Thermal magnetization of the spin-½ transverse-field Ising antiferromagnet on the simple cubic lattice at T = 10

The infinite simple cubic lattice has a site at each integer (x,y,z). Bonds join sites that differ by (1,0,0), (0,1,0) or (0,0,1). Each site has Pauli matrices X, Y, Z, and H is the sum of XᵢXⱼ over bonds and −(1/2) Zᵢ over sites. Bound ⟨Z₁⟩, where spin 1 is on the site at (0,0,0), in any equilibrium state at temperature T = 10 that has all of H's symmetries.

Bounds are rounded outwards (lower ones down, upper ones up), unless marked "about". Gaps come from the printed numbers.

In equilibrium no local operator a can lower the free energy, which gives the energy–entropy balance ⟨a†[H,a]⟩/T ≥ ⟨a†a⟩ ln(⟨a†a⟩/⟨aa†⟩). The right side is convex, and so at least its tangent (1 + t)⟨a†a⟩ − c⟨aa†⟩ whenever c ≥ eᵗ.

Number the nearby sites 2 = (1,0,0), 3 = (−1,0,0), 4 = (0,1,0), 5 = (0,−1,0), 6 = (0,0,1), 7 = (0,0,−1), 8 = (2,0,0), 9 = (1,1,0), 10 = (1,−1,0), 11 = (1,0,1), 12 = (1,0,−1). Then [H, X₁] = −iY₁ and [H, Z₁] = −2iY₁X₂ − 2iY₁X₃ − 2iY₁X₄ − 2iY₁X₅ − 2iY₁X₆ − 2iY₁X₇, and so on. Symmetry, with complex conjugation, reduces the averages needed below to m₁ = ⟨Z₁⟩, m₂ = ⟨X₁X₂⟩, m₃ = ⟨Y₁Y₂⟩, m₄ = ⟨Z₁Z₂⟩, m₅ = ⟨Z₁X₂X₃⟩, m₆ = ⟨Z₁X₂X₄⟩, m₇ = ⟨X₂X₃⟩, m₈ = ⟨X₂X₄⟩, m₉ = ⟨X₁X₂Z₃⟩ and m₁₀ = ⟨X₁X₂Z₄⟩. Each inequality is scaled to whole numbers.

For a lower bound:
a = X₁X₂ has ⟨a†a⟩ = 1, ⟨aa†⟩ = 1 and ⟨a†[H,a]⟩ = 2m₁, and with t = 0, c = 1 gives m₁ ≥ 0.
So m₁ ≥ 0.

For an upper bound:
a = X₂ − iY₂ + iY₁Z₂ + iZ₁Y₂ has ⟨a†a⟩ = 4 + 2m₂ + 2m₃ − 2m₄, ⟨aa†⟩ = 4 − 4m₁ + 2m₂ − 2m₃ + 2m₄ and ⟨a†[H,a]⟩ = 2 − 51m₂ + m₃ − 2m₄ + 2m₅ + 8m₆ − 8m₇ − 32m₈ + 4m₉ + 16m₁₀, and with t = 1/8, c = 17/15 gives 14 − 272m₁ − 305m₂ − 265m₃ + 259m₄ + 12m₅ + 48m₆ − 48m₇ − 192m₈ + 24m₉ + 96m₁₀ ≥ 0.
a = X₂ + X₁ − iY₁Z₂ − iZ₁Y₂ has ⟨a†a⟩ = 4 + 4m₂ − 4m₃ + 4m₄, ⟨aa†⟩ = 4 + 4m₂ + 4m₃ − 4m₄ and ⟨a†[H,a]⟩ = 8m₁ − 40m₂ − 8m₇ − 32m₈, and with t = 1/8, c = 17/15 gives 1 + 24m₁ − 119m₂ + 271m₃ − 271m₄ − 24m₇ − 96m₈ ≥ 0.
a = X₁X₂ − iX₁Y₂ − Y₁Y₂ + Z₁Z₂ has ⟨a†a⟩ = 4 + 4m₁ + 2m₂ − 2m₃ + 2m₄, ⟨aa†⟩ = 4 − 4m₁ + 2m₂ − 2m₃ + 2m₄ and ⟨a†[H,a]⟩ = 4 + 12m₁ − 51m₂ − m₃ + 4m₄ − 2m₅ − 8m₆ − 8m₇ − 32m₈ − 4m₉ − 16m₁₀, and with t = 1/4, c = 9/7 gives 38 − 626m₁ − 352m₂ − 12m₃ + 33m₄ − 14m₅ − 56m₆ − 56m₇ − 224m₈ − 28m₉ − 112m₁₀ ≥ 0.
a = X₂ − iY₂ − X₁ + iY₁ has ⟨a†a⟩ = 4 + 4m₁ − 2m₂ − 2m₃, ⟨aa†⟩ = 4 − 4m₁ − 2m₂ − 2m₃ and ⟨a†[H,a]⟩ = 4 − 26m₂ − 2m₃ − 4m₄ − 4m₅ − 16m₆, and with t = 1/4, c = 9/7 gives 38 − 710m₁ − 187m₂ − 19m₃ − 28m₄ − 28m₅ − 112m₆ ≥ 0.
a = X₂ − iY₂ + X₁Z₂ has ⟨a†a⟩ = 3 + 2m₁ − 2m₂, ⟨aa†⟩ = 3 − 2m₁ + 2m₂ and ⟨a†[H,a]⟩ = 6 + 5m₁ − 25m₂ − m₃ + 2m₅ + 8m₆ + 4m₇ + 16m₈, and with t = 1/2, c = 5/3 gives 33 − 175m₁ + 115m₂ − 3m₃ + 6m₅ + 24m₆ + 12m₇ + 48m₈ ≥ 0.
Added with weights 3, 3, 3, 7, 32, these make 1481 − 13192m₁ + 43m₂ − 247m₃ − 133m₄ − 10m₅ − 40m₆ − 12m₉ − 48m₁₀ ≥ 0. As no m exceeds 1 in size, m₁ ≤ 1007/6596, about 0.153.

Imposing this for every a on k connected sites, at 12 equally spaced t up to ±0.55, with stationarity and positive density matrices on k + 1 sites, is a semidefinite program. Gaps are relative to the last interval's midpoint, 0.0515.
k | shapes of k sites | unknown averages | m₁ ≥ | m₁ ≤ | gap | time
1 | 1 | 4 | 0.019 | 0.105 | 167% | 0.07 s
2 | 1 | 20 | 0.037 | 0.073 | 70% | 0.1 s
3 | 2 | 164 | 0.039 | 0.064 | 49% | 3 s

At k = 3, the range is [−0.950, 0.950] without the balance inequalities, [0.039, 0.104] with only the negative t, [0.036, 0.064] with only the positive t, and [0.035, 0.066] with four t up to ±0.45. Leaving out stationarity gives [0.039, 0.065]. At other temperatures, with the t spaced to suit, it is [0.011, 0.014] at T = 40, [0.022, 0.029] at T = 20, [0.057, 0.157] at T = 5 and [0.066, 0.337] at T = 5/2.